A donor in a prolate valley and a magnetic field

The masses along x, y and z are 1, 1 and 20. In effective atomic units H = ½(p_x + A_x)² + ½(p_y + A_y)² + 0.025p_z² − 1/r, with A = 0.25(−y, x, 0) for a field B = 0.5. Enclose E, the lowest level with L_z = m = −2 and odd parity under z → −z, in the 3D continuum.

Bounds are rounded outwards (lower ones down, upper ones up). Gaps and percentages come from the printed numbers.

Without the attraction the spectrum starts at E₀ = 0.25, the lowest Landau level.

Lowering every inverse mass to 0.05 and dropping the harmonic term leaves a Coulomb level with n = 4, so E ≥ −1/(2·0.05·4²) − 0.5 ≥ −1.1250. The kinetic energy contains 0.025(p_x² + p_y² + p_z²) and 0.475(p_x² + p_y²). Each can take part of the charge, as a Coulomb problem in 3 and 2 dimensions with n ≥ 4 and 5/2. Shares in the ratio 0.8 : 5.9375 give E ≥ −1/13.475 − 0.5 ≥ −0.5743. From above, the trial function r³ e^(−λr) with nℓ = 4f has ⟨H⟩ = (41/120)λ² − 0.25λ − 0.5 + 0.46875/λ², and λ = 1.2 gives E ≤ 0.0176.

To prove E ≥ ε, show that H − ε has no negative eigenvalue. For a share t of the kinetic energy, write H − ε = [t(p² + λ²)/2 − 1/r] + W. The bracket is diagonal in the Sturmians, which are Coulomb functions with the common exponent λ and ⟨1/r⟩ = 1. Its entries are tλn − 1, with n = radial nodes + ℓ + 1, so only the first few are negative. W is a sum of squares ‖Xψ‖². Projecting each Xψ on a few Sturmians can only lower it, and leaves a finite matrix (Bazley–Fox).

Take t = 0.05, λ = 3.7 and ε = −0.1298, so that W = 0.475|p_x − ip_y − 0.25i(x − iy)|² + 0.0015625(x² + y²) + 0.00005 in this sector, where |X|² means X†X. Drop the last term, which is positive. Let c₁ to c₈ be ψ's coefficients on (nℓ) = 4f, 5f, 6f, 6h, 7f, 7h, 8f, 8h. The bracket is nonnegative on all others, and on these it gives
  −0.26c₁² − 0.075c₂² + 0.11c₃² + 0.11c₄² + 0.295c₅² + 0.295c₆² + 0.48c₇² + 0.48c₈².
Projected on n ≤ 6, the term in |p_x − ip_y − 0.25i(x − iy)|² adds
  3.866(c₁ + 0.4114c₂ − 0.1772c₃ + 0.4388c₄ − 0.1096c₅ + 0.1339c₆ + 0.005483c₇ − 0.005961c₈)²
  + 3.264(c₂ + 0.1852c₃ − 0.05337c₄ − 0.3894c₅ + 0.4817c₆ + 0.01799c₇ − 0.01955c₈)².
The term in x² + y² adds
  0.001851(c₁ − (3√2/4)c₂ + (1/2)c₃ − (√5/5)c₄ − (√30/60)c₅ + (√15/30)c₆)²
  + 0.002545(c₂ − √2 c₃ + (4√10/55)c₄ + (√15/5)c₅ − (√30/11)c₆ − 0.1557c₇ + 0.1693c₈)²
  + 0.001322(c₃ − 1.351c₅ + (2√330/75)c₇)²
  + 0.001514(c₄ − (41√3/90)c₆ + (√78/45)c₈)²
  + 4.072e-4(c₅ − 0.6030c₇)²
  + 0.001043(c₆ − (√26/13)c₈)².
The sum has the diagonal 3.61, 3.85, 0.350, 0.866, 0.841, 1.12, 0.482, 0.482. Eliminating c₈ down to c₁ gives the pivots 0.482, 0.482, 1.12, 0.441, 0.845, 0.154, 0.565, 0.107. With no negative pivots, E ≥ −0.1298.

Now every square is projected on n ≤ N + 1 and ℓ ≤ max ℓ + 1. The upper bound is Rayleigh–Ritz's on n ≤ N, with its own λ, and both are checked in interval arithmetic.
N | max ℓ | functions | λ | t | lower | upper | gap/binding | seconds, given λ
4 | 3 | 1 | 4 | 0.049 | −0.20 | 0.018 | 0.78 | 0.05
5 | 4 | 2 | 3.5 | 0.049 | −0.116 | −0.003 | 0.40 | 0.08
6 | 5 | 4 | 2.9 | 0.049 | −0.050 | −0.019 | 0.11 | 0.06
8 | 7 | 9 | 2.9 | 0.049 | −0.0322 | −0.0276 | 0.016 | 0.04
10 | 9 | 16 | 2.9 | 0.049 | −0.03081 | −0.03009 | 0.0026 | 0.06
13 | 12 | 30 | 2.9 | 0.049 | −0.030673 | −0.030564 | 3.9e-4 | 0.05
17 | 16 | 56 | 2.9 | 0.049 | −0.03066051 | −0.0306565 | 1.4e-5 | 0.06
23 | 20 | 108 | 2.9 | 0.049 | −0.03066011 | −0.03065996 | 5.3e-7 | 0.1
The binding energy obeys 0.28065996 ≤ E₀ − E ≤ 0.28066011, and relative gaps use its lower end. The earlier lower bounds fall short of the best upper one by 390% (heaviest mass), 194% (split charge) and 35% (the worked projection).

At N = 17 and ε = −0.03066051, W = 0.4755|p_x − ip_y − 0.25i(x − iy)|² + 0.00153125(x² + y²) + 0.0005p_z² + 0.03786551. Without the term in |p_x − ip_y − 0.25i(x − iy)|², the bound is −0.42; without x² + y², the bound is −0.047; without p_z², the bound is −0.03128.

Keeping only the lowest angular momenta, at N = 17 and the same λ, with t searched afresh:
max ℓ | its weight in ψ at N = 23 (uncertified) | lower | upper
3 | 0.7914 | −1.00 | −0.010
5 | 0.1749 | −0.042 | −0.0244
7 | 0.0287 | −0.03153 | −0.0289
9 | 0.0043 | −0.03078 | −0.03024
11 | 6.2e-4 | −0.030677 | −0.030570

The best Ritz function's moments (uncertified), with the first trial's in brackets, are ⟨1/r⟩ ≈ 0.325 (0.300), ⟨x² + y²⟩ ≈ 10.1 (10.4), ⟨z²⟩ ≈ 1.86 (5.21), ⟨p_x² + p_y²⟩ ≈ 0.895 (0.960) and ⟨p_z²⟩ ≈ 1.23 (0.480).

Other levels, bounded the same way:
sector | level | lower | upper | level − E ≥ | ≤
m = 0, even in z | 1 | −1.02742 | −1.02738 | −0.99677 | −0.99671
m = 0, odd in z | 1 | −0.46185 | −0.46184 | −0.43120 | −0.43117
m = −1, even in z | 1 | −0.21375 | −0.21374 | −0.18310 | −0.18307

The sector's lowest level of H + gp_z² is concave in g, and its slope is the mean ⟨p_z²⟩. So the chords between lower bounds at ±g and E ≤ −0.03065996 enclose that mean.
g | lower at g | lower at −g | mean ≥ | ≤
0.007 | −0.02279185 | −0.04020660 | 1.12 | 1.37
0.0008 | −0.02968987 | −0.03165169 | 1.212 | 1.240
0.00008 | −0.03056215 | −0.03075829 | 1.2226 | 1.2292